Which occupied and virtual blocks of T1 and T2 matter: 8 electrons in 7 orbitals of the singlet [N]N

The singlet H₂N₂ (SMILES [N]N, with its heavy atoms numbered from the left). It lies in the yz plane. Bond lengths in Å: N1–N2 1.19; N2–H4 1.06. We keep 8 electrons in 7 localized RHF/cc-pVDZ orbitals, and freeze the other 8. Filled in the mean field: 1 = σ(N1–N2), 2 = σ(N2–H4), 3 = πx(N1–N2), 4 = py(N1). Empty: 5 = πx*(N1–N2), 6 = σ*(N2–H4), 7 = σ*(N1–N2).

H = Σ h_pq E_pq + ½ Σ (pq|rs)(E_pq E_rs − δ_qr E_ps), where E_pq = a_p†a_q + b_p†b_q, and a and b annihilate up and down electrons. Our bounds are for this finite model, defined by these rounded integrals, with h_pq = h_qp, (pq|rs) = (qp|rs) = (rs|pq) and all others zero. Repulsion integrals under 15 were replaced by their mean field. All energies are in millihartree.
h11 = −5335, h22 = −4176, h33 = −4108, h44 = −3663, h55 = −3686, h66 = −3086, h77 = −3667, h12 = −151, h14 = −47, h16 = −31, h17 = 117, h24 = −219, h26 = −648, h27 = 112, h35 = 88, h46 = −17, h67 = 71
(11|11) = 904, (11|22) = 482, (11|33) = 617, (11|44) = 583, (11|55) = 603, (11|66) = 464, (11|77) = 796, (22|22) = 769, (22|33) = 497, (22|44) = 324, (22|55) = 391, (22|66) = 664, (22|77) = 473, (33|33) = 574, (33|44) = 434, (33|55) = 511, (33|66) = 458, (33|77) = 581, (44|44) = 644, (44|55) = 565, (44|66) = 324, (44|77) = 591, (55|55) = 630, (55|66) = 375, (55|77) = 620, (66|66) = 638, (66|77) = 456, (77|77) = 775
(12|12) = 17, (13|13) = 73, (14|14) = 52, (15|15) = 27, (16|16) = 18, (17|17) = 178, (23|23) = 35, (25|25) = 17, (26|26) = 165, (27|27) = 22, (35|35) = 134, (36|36) = 17, (37|37) = 32, (45|45) = 25, (46|46) = 23, (47|47) = 35, (57|57) = 44, (67|67) = 23
(11|16) = −22, (11|24) = 40, (11|26) = 132, (11|27) = −35, (22|12) = 25, (22|14) = 24, (22|16) = 26, (22|17) = −103, (22|26) = 66, (22|35) = −124, (22|46) = 51, (33|17) = −60, (33|24) = 20, (33|26) = 120, (33|35) = −69, (44|17) = 112, (44|24) = 25, (44|26) = 49, (44|27) = −29, (44|35) = 102, (44|46) = −62, (55|17) = 66, (55|24) = 21, (55|26) = 86, (55|27) = −23, (55|35) = 71, (55|46) = −42, (66|14) = 15, (66|16) = 18, (66|17) = −91, (66|26) = 23, (66|35) = −100, (66|46) = 50, (77|16) = −18, (77|17) = 19, (77|24) = 32, (77|26) = 129, (77|27) = −27, (77|46) = −26
(12|14) = 17, (12|17) = −15, (13|23) = 22, (13|25) = −18, (13|37) = −18, (13|57) = 47, (14|47) = 33, (14|67) = −18, (15|37) = 25, (15|57) = 16, (16|67) = −16, (17|26) = −50, (17|35) = 118, (17|46) = −40, (23|25) = −24, (23|36) = 20, (23|56) = −16, (24|26) = 23, (26|35) = −47, (27|67) = 17, (35|46) = −36

We want the energy E of the lowest singlet to within 0.2, using only some blocks of the three-index conditions. A block takes each factor from one class of the mean field's orbitals: occupied (o), {1,2,3,4}; virtual (v), {5,6,7}. The variational 2-RDM (two-electron reduced density matrix) lower bound, or bootstrap, is a semidefinite program. Its unknowns are the one- and two-body moments (expectation values), and it minimizes ⟨H⟩ under conditions that the true state meets. The moments that it finds, the minimizer, need not be those of any state. They can be taken real, and averaged over spin rotations and the changes of orbitals' signs that leave H unchanged. We start with the sum rules ⟨N⟩ = 8, ⟨E_pq N⟩ = 8⟨E_pq⟩ and ⟨S²⟩ = 0, and with ⟨O†O⟩ ≥ 0 for every O that removes two electrons (the P condition), adds two (Q) or moves one (G). At each step we try further conditions, shortlist them, and from that list keep the cheapest that meets the target, or else the cheapest that gains at least two thirds as much as the best. A new block can be a matrix of its own, or share one with other blocks, which adds the entries between them. If it joins the last matrix that we kept, we count only the rise in cost.

For orbital 1, say, α1 = a1†a1, β1 = b1†b1, α1′ = 1 − α1, n1 = E11, m1 = 2 − n1, S1 is its spin, and z1 and d1 project on zero and double occupation. A configuration lists the number of electrons in each orbital. The upper bound comes from a trial state, here the lowest singlet eigenvector, at −20355.063. Its main configurations, with their weights rounded down, are 2222000 94.5%, 2202200 1.4%, 2022020 0.74%, 1212101 0.67%, 2212100 0.55%, 2211110 0.44%. Numbers are computed in floating point unless they are called proved. Proved bounds are rounded outwards. Unproved energies and gains can be off by 1 in their last digit, as we round them so that they add up. Working uses the printed numbers, an expectation value given without working uses the unrounded moments, and a 0 may be a small number rounded.

Step 1. P, Q and G give −20362.692, which leaves a gap of 7.629. We show a few of the moments, rounded, in units of 10⁻⁴. We mostly pick ones that differ a lot from the trial state's, or that a test below depends on.
moment | meaning | trial state | minimizer
d7 | σ*(N1–N2) doubly occupied | 31 | 57
m4 | holes in py(N1) | 182 | 316
n5 | electrons in πx*(N1–N2) | 583 | 809
m3n5 | holes in πx(N1–N2) times electrons in πx*(N1–N2) | 807 | 1003
m4n6 | holes in py(N1) times electrons in σ*(N2–H4) | 106 | 271
S3·S7 | spin correlation of πx(N1–N2) and σ*(N1–N2) | 16 | 34
E53 | an electron from πx(N1–N2) to πx*(N1–N2) | 939 | 984
Against the trial state, the minimizer changes the terms of H that move no electrons by +13.32. Among the others, it saves most on moving an electron from πx(N1–N2) to πx*(N1–N2) (−3.46), then two electrons from πx(N1–N2) and py(N1) to πx*(N1–N2) and σ*(N2–H4) (−2.95), then two electrons from σ(N1–N2) and πx(N1–N2) to πx*(N1–N2) and σ*(N1–N2) (−2.24).
With K = n5 + n6 + n7 electrons excited, ⟨K(K − 1)⟩/⟨K⟩ would be 1 for double excitations alone. It is 0.98 in the trial state and 1.60 in the minimizer, whose excitations come in larger bunches.

To find the numbered tests, we scan thousands of simple three-index inequalities at the minimizer, and pick a few that it breaks, favouring short ones with a large estimated gain.

Erdahl's T2 condition is ⟨O†O + OO†⟩ ≥ 0 for any sum O of products of a creator followed by two annihilators. The three-body terms cancel. T2′ extends T2 by letting each of its two squares add its own single annihilators, on any of the same orbitals, to O.
(1) This tests the spins and occupations of πx(N1–N2) and σ*(N1–N2) with the T2′ operators u = E73a7, v = a1E13 and w = n7a3, writing (u,v) for ⟨u†v + vu†⟩.
(u,u) = ⟨n7 − d7 − 2 S3·S7⟩ = 186 − 57 − 2(34) = 61
(v,v) = ⟨m1 − z1 − 2 S1·S3⟩ = 164 − 37 − 2(−39) = 205
(w,w) = ⟨n7 + 2 d7⟩ = 186 + 2(57) = 300
(u,v) = ⟨−¼ m1n7 + S1·S7⟩ = −¼(247) + (−51) ≈ −113
(u,w) = ⟨−½ n7 − d7⟩ = −½(186) − 57 = −150
(v,w) = ⟨½ m1n7⟩ = ½(247) = 123.5
For O = 3u + v + w, (O,O) = 9(61) + 205 + 300 + 6(−113) + 6(−150) + 2(123.5) = −277, which is impossible. The trial state gives 109.

T1 is like T2, but for products of three annihilators.
(2) This tests the amplitude for moving two electrons from py(N1) and σ*(N2–H4) to σ(N1–N2) and σ*(N1–N2) with the T1 operators u = a1a2a7, v = a2a4a6 and w = a3a5a7.
(u,u) = ⟨α1α2α7 + α1′α2′α7′⟩ = ⟨½ n7 + ¼ m1m2 − ¼ m1n7 − ¼ m2n7 + ⅓ S1·S2 + ⅓ S1·S7 + ⅓ S2·S7⟩ = ½(186) + ¼(56) − ¼(247) − ¼(94) + ⅓(−4) + ⅓(−51) + ⅓(1) = 3.75
(v,v) = ⟨α2α4α6 + α2′α4′α6′⟩ = ⟨½ n6 + ¼ m2m4 − ¼ m2n6 − ¼ m4n6 + ⅓ S2·S4 + ⅓ S2·S6 + ⅓ S4·S6⟩ = ½(314) + ¼(138) − ¼(412) − ¼(271) + ⅓(2) + ⅓(−14) + ⅓(−70) ≈ −6.6, which is already impossible
(w,w) = ⟨α3α5α7 + α3′α5′α7′⟩ = ⟨½ m3 − ¼ m3n5 − ¼ m3n7 + ¼ n5n7 + ⅓ S3·S5 + ⅓ S3·S7 + ⅓ S5·S7⟩ = ½(610) − ¼(1003) − ¼(164) + ¼(128) + ⅓(−148) + ⅓(34) + ⅓(−50) ≈ −9.4, which is already impossible
(u,v) = ⟨−a1†a7†a6a4⟩ = ⟨−⅙ E14E76 + ⅙ E74E16⟩ = −⅙(55) + ⅙(7) = −8
(u,w) = ⟨a3†a5†a2a1⟩ = ⟨⅙ E31E52 − ⅙ E51E32⟩ = ⅙(−21) − ⅙(−51) = 5
(v,w) = 0
For O = u + v − w, (O,O) = 3.75 + (−6.6) + (−9.4) + 2(−8) − 2(5) − 2(0) ≈ −38, which is impossible. The trial state gives 10.4.

A condition's cost is its number of Lagrange multipliers: one for an equation or inequality, and r(r + 1)/2 for each spin block with r rows, which makes 3724 for P, Q and G. Its least eigenvalue is that of its matrix at the current minimizer, in the moments' units, with a row for each distinct product of operators. Its gain is the rise in the bound when we add it and solve again.
condition | cost | least eigenvalue | gain
T1 on ooo | 220 | 9470 | 0.000
T1 on oov | 1347 | −24 | 1.059
T1 on ovv | 744 | −17 | 0.580
T1 on vvv | 37 | 9410 | 0.000
T2 on o†oo | 2380 | −9.4 | 0.019
T2 on o†ov | 5832 | −21 | 1.006
T2 on o†vv | 744 | 9410 | 0.000
T2 on v†oo | 1347 | 9441 | 0.000
T2 on v†ov | 3294 | −24 | 0.914
T2 on v†vv | 423 | 1.7 | 0.000
We keep T1 on oov, and the gap falls to 6.570.

Step 2.
moment | meaning | trial state | minimizer
d7 | σ*(N1–N2) doubly occupied | 31 | 52
n5 | electrons in πx*(N1–N2) | 583 | 781
m2n6 | holes in σ(N2–H4) times electrons in σ*(N2–H4) | 345 | 400
n5n6 | electrons in πx*(N1–N2) times electrons in σ*(N2–H4) | 77 | 304
E53 | an electron from πx(N1–N2) to πx*(N1–N2) | 939 | 1020
⟨K(K − 1)⟩/⟨K⟩ is 1.49, against 0.98 in the trial state.

(3) This tests the spins and occupations of σ(N1–N2), πx*(N1–N2) and σ*(N1–N2) with the T2 operators u = b7†a5a7 and v = b1†a1a5.
(u,u) = ⟨α5α7β7′ + α5′α7′β7⟩ = ⟨½ n7 − d7 + ⅔ S5·S7⟩ = ½(186) − 52 + ⅔(−46) ≈ 10.3
(v,v) = ⟨α1β1′α5 + α1′β1α5′⟩ = ⟨½ m1 − z1 + ⅔ S1·S5⟩ = ½(160) − 37 + ⅔(24) = 59
(u,v) = ⟨a1†b7†b1a7⟩ = ⟨−⅔ S1·S7⟩ = −⅔(−53) ≈ 35
For O = 3u − 2v, (O,O) = 9(10.3) + 4(59) − 12(35) ≈ −91, which is impossible. The trial state gives 22.4.

(4) This tests the amplitude for moving a pair from πx*(N1–N2) to σ*(N2–H4) with the T1 operators u = a2a6b6, v = a2a5b5 and w = a2a7b7.
(u,u) = ⟨α2α6β6 + α2′α6′β6′⟩ = ⟨½ m2 + d6 − ½ m2n6⟩ = ½(212) + 102 − ½(400) = 8
(v,v) = ⟨α2α5β5 + α2′α5′β5′⟩ = ⟨½ m2 + d5 − ½ m2n5⟩ = ½(212) + 259 − ½(206) = 262
(w,w) = ⟨α2α7β7 + α2′α7′β7′⟩ = ⟨½ m2 + d7 − ½ m2n7⟩ = ½(212) + 52 − ½(73) = 121.5
(u,v) = ⟨a6†b6†b5a5⟩ = ⟨½ E65²⟩ = ½(145) = 72.5
(u,w) = ⟨a7†b7†b6a6⟩ = ⟨½ E76²⟩ = ½(51) = 25.5
(v,w) = ⟨a7†b7†b5a5⟩ = ⟨½ E75²⟩ = ½(77) = 38.5
For O = 5u − v − w, (O,O) = 25(8) + 262 + 121.5 − 10(72.5) − 10(25.5) + 2(38.5) = −319.5, which is impossible. The trial state gives 249.

From here on we list a block on its own only if its least eigenvalue is negative, and among the six lowest for single blocks. We try only a few shared matrices: up to five that add a block to the last matrix that we kept and, from step 3, up to two that pair new blocks of the other type, T1 or T2. Where there are more to choose from, we compare their least eigenvalues, and favour low ones. We solve with 12 conditions, and list 7.
condition | cost | least eigenvalue | gain
T1 on ovv | 744 | −17 | 0.495
T2 on o†oo | 2380 | −1.3 | 0.000
T2 on o†ov | 5832 | −12 | 0.546
T2 on v†ov | 3294 | −10 | 0.280
T1 on oov and ooo in one matrix | 1252 | −30 | 1.175
T1 on oov and ovv in one matrix | 2688 | −33 | 2.389
T1 on oov and vvv in one matrix | 439 | −9.6 | 0.097
We keep T1 on oov and ovv in one matrix, and the gap falls to 4.181.

Step 3. The unit is now 10⁻⁵.
moment | meaning | trial state | minimizer
d7 | σ*(N1–N2) doubly occupied | 315 | 450
m4 | holes in py(N1) | 1819 | 2848
n5 | electrons in πx*(N1–N2) | 5829 | 7099
S1·S3 | spin correlation of σ(N1–N2) and πx(N1–N2) | −249 | −360
E53 | an electron from πx(N1–N2) to πx*(N1–N2) | 9391 | 10355
⟨K(K − 1)⟩/⟨K⟩ is 1.32, against 0.98 in the trial state.

(5) This tests the spins and occupations of σ(N1–N2), πx(N1–N2) and σ*(N1–N2) with the T2 operators u = b1†a1a3 and v = b7†a3a7.
(u,u) = ⟨α1β1′α3 + α1′β1α3′⟩ = ⟨½ m1 − z1 + ⅔ S1·S3⟩ = ½(1525) − 326 + ⅔(−360) = 196.5
(v,v) = ⟨α3α7β7′ + α3′α7′β7⟩ = ⟨½ n7 − d7 + ⅔ S3·S7⟩ = ½(1759) − 450 + ⅔(215) ≈ 573
(u,v) = ⟨a1†b7†b1a7⟩ = ⟨−⅔ S1·S7⟩ = −⅔(−551) ≈ 367
For O = 3u − 2v, (O,O) = 9(196.5) + 4(573) − 12(367) = −343.5, which is impossible. The trial state gives 242.

We solve with 12 conditions, and list 6.
condition | cost | least eigenvalue | gain
T2 on o†ov | 5832 | −53 | 0.205
T2 on v†ov | 3294 | −41 | 0.070
T1 on oov, ovv and ooo in one matrix | 2020 | −244 | 1.046
T1 on oov, ovv and vvv in one matrix | 739 | −131 | 0.367
T2 on o†ov and v†oo in one matrix | 12651 | −108 | 0.436
T2 on o†ov and v†ov in one matrix | 17766 | −107 | 0.756
We keep T1 on oov, ovv and ooo in one matrix, and the gap falls to 3.135.

Step 4. The unit is now 10⁻⁴.
moment | meaning | trial state | minimizer
m4 | holes in py(N1) | 182 | 254
n5 | electrons in πx*(N1–N2) | 583 | 670
m4n6 | holes in py(N1) times electrons in σ*(N2–H4) | 106 | 216
E53 | an electron from πx(N1–N2) to πx*(N1–N2) | 939 | 988
E53E64 | electrons from πx(N1–N2) to πx*(N1–N2) and from py(N1) to σ*(N2–H4) | 1309 | 1561
Against the trial state, the minimizer changes the terms of H that move no electrons by +7.32. Among the others, it saves most on moving an electron from πx(N1–N2) to πx*(N1–N2) (−2.05), then two electrons from πx(N1–N2) and py(N1) to πx*(N1–N2) and σ*(N2–H4) (−1.82), then a pair from σ(N1–N2) to σ*(N1–N2) (−1.22).
⟨K(K − 1)⟩/⟨K⟩ is 1.24, against 0.98 in the trial state.

We solve with 10 conditions, and list 5.
condition | cost | least eigenvalue | gain
T2 on o†ov | 5832 | −2.8 | 0.073
T2 on v†ov | 3294 | −3.8 | 0.130
T1 on oov, ovv, ooo and vvv in one matrix | 903 | −9.1 | 0.283
T2 on o†ov and v†ov in one matrix | 17766 | −6.5 | 0.459
T2 on o†ov and v†oo in one matrix | 12651 | −5.7 | 0.180
The last addition has raised the gain of T2 on v†ov from 0.070 to 0.130. We keep T2 on o†ov and v†ov in one matrix, and the gap falls to 2.676.

Step 5.
moment | meaning | trial state | minimizer
m4 | holes in py(N1) | 182 | 232
n5 | electrons in πx*(N1–N2) | 583 | 650
m4n6 | holes in py(N1) times electrons in σ*(N2–H4) | 106 | 186
E53 | an electron from πx(N1–N2) to πx*(N1–N2) | 939 | 991
E53E64 | electrons from πx(N1–N2) to πx*(N1–N2) and from py(N1) to σ*(N2–H4) | 1309 | 1509
⟨K(K − 1)⟩/⟨K⟩ is 1.16, against 0.98 in the trial state.

We solve with 9 conditions, and list 4.
condition | cost | least eigenvalue | gain
T2 on o†ov, v†ov and o†oo in one matrix | 15148 | −3.9 | 0.374
T2 on o†ov, v†ov and o†vv in one matrix | 7800 | −5.2 | 0.192
T2 on o†ov, v†ov and v†oo in one matrix | 10923 | −4.1 | 0.256
T2 on o†ov, v†ov and v†vv in one matrix | 5715 | −2.0 | 0.149
We keep T2 on o†ov, v†ov and v†oo in one matrix, and the gap falls to 2.420.

Step 6.
moment | meaning | trial state | minimizer
m4 | holes in py(N1) | 182 | 227
n5 | electrons in πx*(N1–N2) | 583 | 643
m4n6 | holes in py(N1) times electrons in σ*(N2–H4) | 106 | 169
E53 | an electron from πx(N1–N2) to πx*(N1–N2) | 939 | 990
E53E64 | electrons from πx(N1–N2) to πx*(N1–N2) and from py(N1) to σ*(N2–H4) | 1309 | 1473

We solve with 7 conditions, and list 3.
condition | cost | least eigenvalue | gain
T2 on o†ov, v†ov, v†oo and o†oo in one matrix | 18652 | −8.7 | 0.719
T2 on o†ov, v†ov, v†oo and o†vv in one matrix | 9744 | −5.3 | 0.301
T2 on o†ov, v†ov, v†oo and v†vv in one matrix | 7173 | −3.5 | 0.414
We keep T2 on o†ov, v†ov, v†oo and o†oo in one matrix, and the gap falls to 1.701.

Step 7.
moment | meaning | trial state | minimizer
m4 | holes in py(N1) | 182 | 213
n5 | electrons in πx*(N1–N2) | 583 | 620
m4n6 | holes in py(N1) times electrons in σ*(N2–H4) | 106 | 141
E53E64 | electrons from πx(N1–N2) to πx*(N1–N2) and from py(N1) to σ*(N2–H4) | 1309 | 1421
E71E53 | electrons from σ(N1–N2) to σ*(N1–N2) and from πx(N1–N2) to πx*(N1–N2) | −1521 | −1556
Against the trial state, the minimizer changes the terms of H that move no electrons by +4.04. Among the others, it saves most on moving two electrons from σ(N1–N2) and πx(N1–N2) to πx*(N1–N2) and σ*(N1–N2) (−0.91), then two electrons from πx(N1–N2) and py(N1) to πx*(N1–N2) and σ*(N2–H4) (−0.81), then an electron from πx(N1–N2) to πx*(N1–N2) (−0.71).

We solve with 5 conditions, and list 2.
condition | cost | least eigenvalue | gain
T2 on o†ov, v†ov, v†oo, o†oo and o†vv in one matrix | 12336 | −5.8 | 0.818
T2 on o†ov, v†ov, v†oo, o†oo and v†vv in one matrix | 9117 | −5.0 | 1.058
We keep T2 on o†ov, v†ov, v†oo, o†oo and v†vv in one matrix, and the gap falls to 0.643.

We stop here, at our limit of seven steps.

These seven additions cost 62513, and fall short of the target. Leaving out each matrix in turn would lose 0.015 and 2.492. For comparison, P, Q and G would leave 2.852 with all of T1 at a cost of 6958, or 0.243 with all of T2′ at a cost of 74781.

For the conditions that we kept, the Lagrange multipliers write H as a constant plus terms with nonnegative expectation values (a sum-of-squares certificate, too long to print). Rounding them and the trial state, checking in exact arithmetic and rounding the result outwards proves −20355.707 ≤ E ≤ −20355.062.
Evaluating the certificate in the trial state shows where the remaining gap is, rounded so as to add up: 0.044 in Q, 0.074 in G, 0.020 in T1 on oov, ovv and ooo in one matrix and 0.505 in T2 on o†ov, v†ov, v†oo, o†oo and v†vv in one matrix. The other condition has under 0.001.